A particle in a wavy disc with the harmonics 1, 2 and 3

A hard wall follows (ρ cos t, ρ sin t), with ρ = 1 + 0.15 cos t − 0.15 cos 2t + 0.1 cos 3t. Bound the lowest eigenvalue λ of the continuum −∇² inside.

Bounds, including those on the sums u and v, are rounded outwards (lower ones down, upper ones up). Percentages come from the printed bounds.

The area is 1.0275π, so Faber–Krahn gives λ ≥ 5.628. In polar coordinates, these two sums solve −∇²ψ = k²ψ exactly, for k = 2.39 and 2.54:

u = J₀(2.39r) + 0.4 J₁(2.39r) cos θ − 0.45 J₂(2.39r) cos 2θ + 0.71 J₃(2.39r) cos 3θ − 0.42 J₄(2.39r) cos 4θ + 1.2 J₅(2.39r) cos 5θ
v = J₀(2.54r) + 0.6 J₁(2.54r) cos θ − 0.5 J₂(2.54r) cos 2θ + 0.62 J₃(2.54r) cos 3θ − 0.29 J₄(2.54r) cos 4θ + 0.92 J₅(2.54r) cos 5θ

Along the part of the wall that symmetry doesn't repeat, with each term rounded to three decimals and left out if that gives zero:

t | r | u on the wall | v on the wall
0° | 1.100 | −0.110 + 0.185 − 0.208 + 0.171 − 0.037 + 0.029 = 0.030 | −0.183 + 0.247 − 0.239 + 0.168 − 0.031 + 0.029 = −0.009
15° | 1.086 | −0.094 + 0.182 − 0.179 + 0.118 − 0.018 + 0.007 = 0.016 | −0.167 + 0.245 − 0.205 + 0.116 − 0.015 + 0.007 = −0.019
30° | 1.055 | −0.059 + 0.170 − 0.101 + 0.016 − 0.021 = 0.005 | −0.133 + 0.233 − 0.117 + 0.013 − 0.021 = −0.025
45° | 1.035 | −0.036 + 0.142 − 0.106 + 0.030 − 0.016 = 0.014 | −0.111 + 0.196 − 0.106 + 0.025 − 0.016 = −0.012
60° | 1.050 | −0.053 + 0.099 + 0.101 − 0.155 + 0.016 + 0.012 = 0.020 | −0.128 + 0.135 + 0.117 − 0.154 + 0.013 + 0.012 = −0.005
75° | 1.098 | −0.108 + 0.048 + 0.180 − 0.120 − 0.018 + 0.028 = 0.010 | −0.180 + 0.064 + 0.207 − 0.119 − 0.015 + 0.028 = −0.015
90° | 1.150 | −0.164 + 0.213 − 0.042 = 0.007 | −0.232 + 0.242 − 0.035 = −0.025
105° | 1.162 | −0.175 − 0.043 + 0.186 + 0.135 − 0.022 − 0.036 = 0.045 | −0.243 − 0.055 + 0.210 + 0.132 − 0.018 − 0.036 = −0.010
120° | 1.100 | −0.110 − 0.093 + 0.104 + 0.171 + 0.018 − 0.015 = 0.075 | −0.183 − 0.124 + 0.119 + 0.168 + 0.015 − 0.015 = −0.020
135° | 0.965 | 0.053 − 0.152 + 0.091 + 0.024 + 0.011 = 0.027 | −0.023 − 0.216 + 0.091 + 0.020 + 0.012 = −0.116
150° | 0.795 | 0.282 − 0.201 − 0.074 + 0.006 + 0.006 = 0.019 | 0.213 − 0.299 − 0.089 + 0.005 + 0.006 = −0.164
165° | 0.654 | 0.476 − 0.219 − 0.097 − 0.034 − 0.003 − 0.001 = 0.122 | 0.420 − 0.333 − 0.118 − 0.035 − 0.003 − 0.001 = −0.070
180° | 0.600 | 0.548 − 0.219 − 0.097 − 0.038 − 0.004 − 0.002 = 0.188 | 0.498 − 0.337 − 0.119 − 0.039 − 0.004 − 0.002 = −0.003

A fine grid with a bound on the second derivative proves u ≥ 0.0047 and v ≤ −0.0021 on the whole wall. As v(0) = 1, a nodal domain of v lies inside, so λ ≤ 2.54² = 6.4516. If u were negative somewhere inside, that nodal domain would have the level 2.39², and so by Faber–Krahn an area of at least 1.012π. For r ≤ 0.15, |Jₘ(x)| ≤ (x/2)ᵐ/m! gives u ≥ J₀(0.3585) − 0.080 > 0. The remaining area 1.005π is too small. So u is positive, and by Barta λ ≥ 2.39² = 5.7121. Linear programs for the coefficients, which must leave a margin for the gaps in the grid, give:

highest order | lower | upper | gap/upper | time
0 | 4.2 | 16.1 | 74% | 0.2 s
1 | 4.32 | 7.69 | 44% | 0.4 s
2 | 4.77 | 7.37 | 35% | 0.4 s
4 | 5.67 | 6.50 | 13% | 0.6 s
7 | 5.87 | 6.29 | 6.7% | 0.8 s
11 | 5.97 | 6.19 | 3.6% | 1.2 s
17 | 6.02 | 6.14 | 2.0% | 1.8 s

The best lower bound, 6.02, beats Faber–Krahn by 7.0%.